A strict-correlation bound on the ground state of five electrons hopping on 10 sites of a square lattice

A finite lattice model has five spin-polarized electrons, at most one per site. The sites are A (1,0), B (2,0), C (0,1), D (1,1), E (2,1), F (0,2), G (1,2), H (2,2), J (3,2), K (1,3):

    A B
  C D E
  F G H J
    K

The Coulomb pair energy 36/r is rounded to w = 36, 25, 18, 16, 13, 12, 11 at squared distances r² = 1, 2, 4, 5, 8, 9, 10. With n_i counting the particles on site i, the Hamiltonian is Ĥ = T + W, where W is the total repulsion and T hops with amplitude −t = −5 along the bonds AB, AD, BE, CD, CF, DE, DG, EH, FG, GH, GK, HJ. E₀ is its lowest eigenvalue.

Bounds are rounded outwards (lower ones down, upper ones up). Gaps come from the printed numbers.

The pair energies are
   B  C  D  E  F  G  H  J  K
A 36 25 36 25 16 18 16 13 12
B    16 25 36 13 16 18 16 11
C       36 18 36 25 16 11 16
D          36 25 36 25 16 18
E             16 25 36 25 16
F                36 18 12 25
G                   36 18 36
H                      36 25
J                         16

Upper bounds. Without hopping, the best configuration (list of occupied sites) is ABFJK, with repulsion 36 + 16 + 13 + 12 + 13 + 16 + 11 + 12 + 25 + 16 = 170, so E₀ ≤ 170. A trial vector from diagonalizing 252 states gives E₀ ≤ 157.48, with ⟨n⟩ = A 0.84, B 0.76, C 0.39, D 0.14, E 0.23, F 0.61, G 0.06, H 0.06, J 0.95, K 0.96. Gaps are relative to the 12.52 that hopping gains.

Lower bounds. For any potential u, Ĥ = (T + Σ u_i n_i) + (W − Σ u_i n_i). The first part describes free fermions, and is at least the sum of its lowest filled levels, which are rounded down here. The second is classical, and is at least its minimum over the 252 configurations.
1. Take u = 0. The filled levels sum to −13.91 − 7.59 − 6.44 − 2.77 + 0.00 = −30.71. The classical minimum is 170, at ABFJK. So E₀ ≥ 139.29 (gap 145%).
2. Take the mean field of the trial occupations, Σ_{j≠i} w_ij ⟨n_j⟩, rounded and shifted: u = (23, 23, 32, 62, 52, 22, 63, 55, 0, 4). The filled levels sum to −0.46 + 3.56 + 17.21 + 19.33 + 27.22 = 66.86. The classical minimum is 249 − 235 = 14, at BCDGH. So E₀ ≥ 80.86 (gap 612%).
3. Maximize over u, which is Kohn–Sham theory with the strictly correlated functional, and round: u = (13, 10, 12, 20, 16, 11, 23, 23, 3, 0). The filled levels sum to −1.42 + 1.44 + 2.82 + 5.39 + 13.19 = 21.42. The classical minimum is 194 − 61 = 133, at ABCGJ (tied with 9 others). So E₀ ≥ 154.42 (gap 24%).

Before u is rounded, mixtures of the free ground states and of the classical minima share one density, A 0.65, B 0.55, C 0.47, D 0.17, E 0.45, F 0.53, G 0.12, H 0.15, J 0.95, K 0.96 (uncertified). The determinant of the filled levels is itself a trial state, with energy at most 162.0. The gap of 3.06 has two sources: the trial vector lies 1.61 above step 3's sum of levels and 1.45 above its classical minimum. Eight of the vector's likeliest configurations are
configuration | repulsion W | Σu | W − Σu above its minimum | probability
ABFJK | 170 | 37 | 0 | 0.327
ABCJK | 172 | 38 | 1 | 0.206
AEFJK | 176 | 43 | 0 | 0.108
ACEJK | 177 | 44 | 0 | 0.085
BDFJK | 177 | 44 | 0 | 0.083
BCDJK | 181 | 45 | 3 | 0.028
BCFJK | 172 | 36 | 3 | 0.023
ABFHK | 190 | 57 | 0 | 0.018

Changing the hopping, with u optimized anew and each gap relative to that hopping's gain:
t | E₀ ≥, with u = 0 | E₀ ≥, best u | E₀ ≤ | gap
1 | 163.8 | 169.028 | 169.145 | 14%
2 | 157.7 | 166.53 | 167.09 | 19%
5 | 139.2 | 154.42 | 157.48 | 24%
8 | 120.8 | 139.55 | 144.94 | 22%
20 | 47.2 | 73.06 | 81.41 | 9.4%
80 | −321.1 | −289.94 | −278.41 | 2.6%